Jaynes–Cummings–Hubbard model on the Kekulé honeycomb lattice at filling 1

Each site of the infinite Kekulé honeycomb lattice (disjoint hexagons, joined by link bonds) holds any number of photons a, and one two-level atom with lowering operator σ, so that n = a†a + σ†σ counts excitations. A site has 2 hexagon bonds and 1 link bond.
H = −Σ_hexagon K_ij − ¼ Σ_link K_ij + Σ u_i, with K_ij = a_i†a_j + h.c. and u = −16(a†σ + σ†a).
Bound e, the lowest energy per site at mean density ⟨n⟩ = 1.

Bounds and percentage ranges are rounded outwards (lower ends down, upper ends up). Gaps and other percentages come from the printed numbers.

Anderson's bound writes H as a sum of overlapping cluster Hamiltonians h, each at least its lowest level. A chemical potential handles the density: replacing u by v = u + 10n shifts e by 10. Each h conserves N = Σ n, so small N can be diagonalized (levels at or near the minimum are rounded down, to certified floors). For the tail of large N, h is bounded by a sum of one-site floors, since ±K_ij ≤ n_i + n_j, and a tangent to the lower polariton, −16√n, gives u ≥ −12 − (16/3)n.
A hexagon bond has h = −K₁₂ + (4/9)(v₁ + v₂). On |σ, σ⟩, |a, σ⟩, |a, a⟩, |aσ, 0⟩, |a², 0⟩ (symmetrized) it is [80/9, −(64/9)√2, 0, 0, 0; −(64/9)√2, 80/9, −(64/9)√2, −1, 0; 0, −(64/9)√2, 80/9, 0, −2; 0, −1, 0, 80/9, −(64/9)√2; 0, 0, −2, −(64/9)√2, 80/9]. For N = 0…5 the lowest levels are 0, −3.184, −5.6647, −5.499, −4.816, −3.794. For whole n the floor is (29/27)n − 16/3 ≥ n − 16/3 on each end, so h ≥ N − 32/3, which is at least −4.6667 from N = 6 on.
A link bond has 1/4 times the h of a hexagon bond.
So e ≥ −10 − 5.6647 + 1/2 × (−1.4162) ≥ −16.373.

For the star of bonds around a site, let h be 0.75u + 9.06n at the centre, plus the mean of 0.21u + 2.88n − K over its 2 hexagon neighbours, plus 0.04u + 0.65n − 0.125K for its link neighbour. For N = 0…6 the lowest levels are 0, −3.008, −3.369, −3.6243, −3.621, −3.282, −2.897, and none is below −2.477 from there to N = 27. For whole n the floor is 3.935n − 9 ≥ 0.3n − 9 on the centre, 0.38n − 1.26 ≥ 0.3n − 1.26 on each of 2 tips and (187/600)n − 0.48 ≥ 0.3n − 0.48 on one tip, so h ≥ 0.3N − 12, which is at least −3.6 from N = 28 on. The stars add up to H with u replaced by u + 12.59n, so e ≥ −12.59 − 3.6243 ≥ −16.215.

Trial states bound e from above. The best Gutzwiller product of one-site states that was found has n = 1. On-site energy −16 and hopping 0 give e ≤ −16.000. Products of clusters of 2 sites, holding 1/2 of the hexagon bonds, give −16.077. Those of 4 sites, holding 2/3 of the hexagon bonds and 1/6 of the link bonds, give −16.105. A pair gas starts from n = 1 everywhere, each site in its lowest state, with energy −16. Exciting a bond to the normalized first-order correction to its two sites costs Δ = 160/17, with matrix element τ = 1.213 and 0.3032 on hexagon and link bonds. Let ψ be the square root of a distribution that excites disjoint bonds with weight y² each, y = 0.12 and 0.03. As ψ ≥ 0 and no off-diagonal element of H is positive, other hops can be dropped, and a bond that is excited with probability w adds at most w(Δ − 2τ/y). The monomer–dimer recursion gives w ≥ 0.01378 and 0.0008502. With 1 and 1/2 bonds per site that adds at most −0.153, so e ≤ −16.153.

In the table, a cluster's bonds first have equal weights within a class, each with its share of its ends. Then each u, n and bond gets its own weight. The chemical potential is optimized for every entry. Sectors up to the listed N (lower for a row's smaller clusters) are certified one by one, on symmetric states, which hold the lowest level by Perron–Frobenius. An asterisk means that the tail's floor is reached, so a higher N could do better. Gaps from the reweighted bounds to −16.153 are relative to T = 0.287, the size of the retained hopping energy in the pair gas.
clusters | sites | N ≤ | states in the largest sector | e ≥ (equal) | e ≥ (reweighted) | gap | seconds
bonds | 2, 2 | 18 | 37 | −16.373 | −16.373 | 77% | 0.1
pairs of adjacent bonds of one class + link bonds | 3, 2 | 12 | 301 | −16.281 | −16.260* | 37% | 0.5
stars | 4 | 26 | 24181 | −16.244* | −16.212* | 21% | 9

For the stars, leaving the weights of n or of u unoptimized gives −16.229 or −16.234. With all weights free, also making equivalent sites agree on every P(n) up to n = 4 gives −16.203. Thus −16.203 ≤ e ≤ −16.153, and the Gutzwiller bound is too high by 53% to 71% of T.

With the hopping scaled by s, using reweighted pairs of adjacent bonds of one class + link bonds:
s | e ≥ | Gutzwiller e ≤
1/4 | −16.015 | −16.000
1/2 | −16.061 (limited by the tail) | −16.000
3/4 | −16.142 | −16.000
5/4 | −16.415 | −16.015
3/2 | −16.607 | −16.129
2 | −17.083 | −16.557
As e is concave in s, the true hopping energy at s = 1 is at least (−16.607 + 16.153)/0.5 = −0.908 and at most (−16.153 + 16.015)/0.75 = −0.184.